Two-electron density-matrix bounds for singlet H₂AlP with Al–H1 at 3.2 Å, (8e, 8o)

The model geometry, chosen for the singlet, is planar C2v, with these bond lengths in Å: Al–P 2.25; each Al–H 1.59. Angle: H1–Al–H2 126°. From there Al–H1 is set to 3.2 Å, the pieces moving rigidly. H is the Coulomb Hamiltonian of 8 electrons in the 8 natural orbitals of a ¹A′ CASSCF/cc-pVDZ solution, with 11 inner orbitals (9 a′, 2 a″) kept full. This finite model is defined by its integrals in double precision, and its lower bounds say nothing about the continuum.

Orbitals (Cs labels; main atomic weights; outer means beyond the valence shells):
1 (a′): mainly s; P 3s 74%, Al 3p 12%
2 (a″): π(Al–P); P 3p 76%, Al 3p 23%
3 (a′): σ(Al–P); P 3p 51%, Al 3s 23%
4 (a′): σ(Al–H1); H1 1s 50%, P 3p 34%
5 (a′): mixed; H1 1s 47%, P 3p 45%
6 (a′): σ*(Al–P); P 3p 46%, Al 3p 28%
7 (a″): π*(Al–P); Al 3p 66%, P 3p 23%, non-valence 11%
8 (a′): partly outer

The determinant Φ with occupations |22220000⟩ lies at −583.5061 hartree. E is H's lowest singlet eigenvalue, in millihartree (mEh) from there, and −E will be called the correlation energy. How closely does each positivity condition bound E, and what does it forbid?

Energy bounds are rounded outwards (lower ones down, upper ones up). The gaps and percentages that follow come from the printed numbers, and are rounded down where marked ≥.

⟨H⟩ is linear in the one- and two-electron density matrices (the moments), so its minimum under conditions that every state obeys is a lower bound, here certified in interval arithmetic. The minimizing moments are called the optimum. With annihilators a, occupations n = a†a and their total N, ⟨B†B⟩ ≥ 0 for any linear combination B of monomials aa (D), a†a† (Q) or a†a (G). For aaa (T1) or a†aa (T2), the three-electron terms cancel in ⟨B†B + BB†⟩ ≥ 0. The moments are spin-invariant, and obey the sum rules ⟨X(N − 8)⟩ = ⟨XS_z⟩ = 0 for X = 1 or a†a. So the 8 electrons form 10 singlet and 18 triplet pairs, as do the 8 holes. The 616 distinct moments fill blocks of these sizes.
operators | A′ | A″
D, Q, spin 0 | 24 | 12
D, Q, spin 1 | 16 | 12
G, spin 0 | 40 | 24
G, spin 1 | 40 | 24
T1, spin 1/2 | 94 | 74
T1, spin 3/2 | 26 | 30
T2, spin 1/2 | 288 | 224
T2, spin 3/2 | 120 | 104

H couples Φ by V = 178 mEh to a function with occupations |22202000⟩ that lies Δ = 98 above it, so those two alone reach about Δ/2 − √(V² + Δ²/4) = −136. Full CI (924 ¹A′ functions) gives a state Ψ with the leading weights |22220000⟩ 0.560, |22202000⟩ 0.339, |22020200⟩ 0.013, |21120110⟩ 0.011, |22002200⟩ 0.0081, |20220020⟩ 0.0074 and occupations 1.987, 1.934, 1.898, 1.228, 0.762, 0.101, 0.070, 0.020. With such a weight, Φ may lie well above the Hartree–Fock determinant, which would make relative gaps look smaller. Another singlet lies only about 8.3 mEh higher, so an optimum may resemble a mixture of states more than Ψ. Ψ proves E ≤ −206.221 and is numerically exact, so a lower bound's gap to that is its own slack. Among cheaper upper bounds, CISD (87 functions) gives −173, CISDT (299 functions) gives −184 and CISDTQ (625 functions) gives −204.32.

In the ladder, Pauli caps each spin orbital at one electron. An eigenvalue is the least value of a condition's mean square over B with coefficients of norm 1, and the last column has those below −10⁻⁵ of the next two conditions, at each optimum.
conditions | E ≥ | gap | gap over −E | seconds | eigenvalues
D | −3091 | 2884.779 | 1399% | 0.4 | Q −3.0, G −12
D+Pauli | −2218 | 2011.779 | 976% | 0.5 | Q −1.0, G −5.8
DQ | −930 | 723.779 | 351% | 0.6 | G −3.0, T1 −0.50
DG | −259.4 | 53.179 | 26% | 0.6 | Q −0.29, T1 −0.30
DQG | −233.3 | 27.079 | 13% | 0.7 | T1 −0.030, T2 −0.038
DQG+T1 | −219.55 | 13.329 | 6.5% | 1.4 | T2 −0.012
DQG+T2 | −207.975 | 1.754 | 0.85% | 9.9 | T1 −0.0020
DQG+T1+T2 | −207.937 | 1.716 | 0.83% | 12 | –

D alone lets orbital 1 [mainly s] hold 3.79 electrons, and Pauli closes 30% of the D gap.

The D+Pauli optimum violates Q, for example on orbital 1 [mainly s]. For B = a†₁↑a†₁↓, B†B = (1−n₁↑)(1−n₁↓) = 1 − n₁↑ − n₁↓ + n₁↑n₁↓ has the mean 0.002 in Ψ, but −0.714 in that optimum. In all, Q closes 64% of the D+Pauli gap. Imposing this inequality alone gives E ≥ −2194, or 1.9% of the gain from Q.

The DQ optimum violates G, for example on orbitals 2 [π(Al–P)] and 7 [π*(Al–P)]. For B = a†₂↑a₇↑, B†B = (1−n₂↑)n₇↑ = n₇↑ − n₂↑n₇↑ has the mean 0.028 in Ψ, but −1.000 in that optimum. In all, G closes 96% of the DQ gap. Imposing this inequality alone gives E ≥ −918, or 1.7% of the gain from G. All of G on these 2 orbitals gives E ≥ −913, or 2.4% of that gain.

The DG optimum violates Q, for example on orbital 2 [π(Al–P)]. For B = a†₂↑a†₂↓, B†B = (1−n₂↑)(1−n₂↓) = 1 − n₂↑ − n₂↓ + n₂↑n₂↓ has the mean 0.016 in Ψ, but −0.066 in that optimum. In all, Q closes 49% of the DG gap. Imposing this inequality alone gives E ≥ −258.6, or 3.1% of the gain from Q.

The DQG optimum violates T1, for example on orbitals 2 [π(Al–P)] and 7 [π*(Al–P)]. For B = a₇↑a₂↓a₂↑ (braces are anticommutators), {B†, B} = n₂↑n₂↓n₇↑ + (1−n₂↑)(1−n₂↓)(1−n₇↑) = 1 − n₂↑ − n₂↓ − n₇↑ + n₂↑n₂↓ + n₂↑n₇↑ + n₂↓n₇↑ has the mean 0.005 in Ψ, but −0.017 in that optimum. In all, T1 closes 51% of the DQG gap. Imposing this inequality alone gives E ≥ −233.1, or 1.5% of the gain from T1. All of T1 on these 2 orbitals gives E ≥ −233.0, or 2.2% of that gain.

The DQG optimum violates T2, for example on orbitals 2 [π(Al–P)], 6 [σ*(Al–P)] and 7 [π*(Al–P)]. For B = a†₆↓a₇↑a₂↓, {B†, B} = n₂↓(1−n₆↓)n₇↑ + (1−n₂↓)n₆↓(1−n₇↑) = n₆↓ − n₂↓n₆↓ + n₂↓n₇↑ − n₆↓n₇↑ has the mean 0.012 in Ψ, but −0.006 in that optimum. In all, T2 closes 94% of the DQG gap. Imposing this inequality alone gains next to nothing. All of T2 on these 3 orbitals gives E ≥ −232.9, or 1.6% of the gain from T2.

The DQG+T1 optimum violates T2, for example on orbitals 2 [π(Al–P)], 3 [σ(Al–P)], 4 [σ(Al–H1)], 5 [mixed], 6 [σ*(Al–P)] and 7 [π*(Al–P)]. Take B₁ = a†₅↓a₇↑a₄↑, B₂ = a†₆↓a₇↑a₃↑ and B₃ = a†₇↓a₇↑a₂↑.
rounded mean of | Ψ | DQG+T1
{B₁†, B₁} = n₄↑(1−n₅↓)n₇↑ + (1−n₄↑)n₅↓(1−n₇↑) = n₅↓ − n₄↑n₅↓ + n₄↑n₇↑ − n₅↓n₇↑ | 0.3789 | 0.3444
{B₂†, B₂} = n₃↑(1−n₆↓)n₇↑ + (1−n₃↑)n₆↓(1−n₇↑) | 0.0450 | 0.0510
{B₃†, B₃} = n₂↑n₇↑(1−n₇↓) + (1−n₂↑)(1−n₇↑)n₇↓ | 0.0062 | 0.0042
{B₁†, B₂} = −[n₇↑ + (1−n₇↑)]a†₄↑a†₆↓a₅↓a₃↑ = −a†₄↑a†₆↓a₅↓a₃↑ | 0.0103 | 0.0073
{B₁†, B₃} = −[n₇↑ + (1−n₇↑)]a†₄↑a†₇↓a₅↓a₂↑ = −a†₄↑a†₇↓a₅↓a₂↑ | 0.0168 | 0.0291
{B₂†, B₃} = −[n₇↑ + (1−n₇↑)]a†₃↑a†₇↓a₆↓a₂↑ = −a†₃↑a†₇↓a₆↓a₂↑ | −0.0112 | −0.0135
For B = B₁ − 2B₂ − 8B₃, the last column gives ⟨B†B + BB†⟩ = 0.3444 + 4×0.0510 + 64×0.0042 − 4×0.0073 − 16×0.0291 − 32×0.0135 = −0.1096, against 0.2873 in Ψ. In all, T2 closes 87% of the DQG+T1 gap. Imposing this 3×3 block alone gives E ≥ −219.52, or 0.3% of the gain from T2. All of T2 on these 6 orbitals gives E ≥ −218.79, or 6.5% of that gain.

The optima's moments, here and above, are uncertified. In this selection, n with no arrow counts both spins, and S is an orbital's spin.
rounded mean of | Ψ | DQG+T1+T2 | DQG+T1 | DQG | DQ
n₁ | 1.987 | 1.985 | 1.978 | 1.965 | 1.000
n₂ | 1.934 | 1.893 | 1.733 | 1.685 | 1.000
n₃ | 1.898 | 1.891 | 1.871 | 1.872 | 1.000
n₄ | 1.228 | 1.238 | 1.295 | 1.310 | 1.000
n₅ | 0.762 | 0.785 | 0.883 | 0.904 | 1.000
n₆ | 0.101 | 0.109 | 0.137 | 0.137 | 1.000
n₇ | 0.070 | 0.075 | 0.075 | 0.091 | 1.000
n₈ | 0.020 | 0.022 | 0.028 | 0.036 | 1.000
a†₅↑a†₅↓a₄↓a₄↑ | −0.467 | −0.448 | −0.380 | −0.363 | 0.093
a†₆↑a†₆↓a₃↓a₃↑ | −0.144 | −0.146 | −0.153 | −0.148 | −0.286
a†₇↑a†₇↓a₂↓a₂↑ | −0.115 | −0.114 | −0.115 | −0.116 | −0.437
S₂·S₇ | −0.016 | −0.015 | −0.013 | −0.009 | 1.022
S₃·S₆ | −0.012 | −0.011 | −0.011 | −0.010 | 0.122

So −207.937 ≤ E ≤ −206.221. CISD provably holds at least 173/233.3 ≥ 74.1% of the correlation energy by DQG, and 173/207.937 ≥ 83.1% by DQG+T1+T2.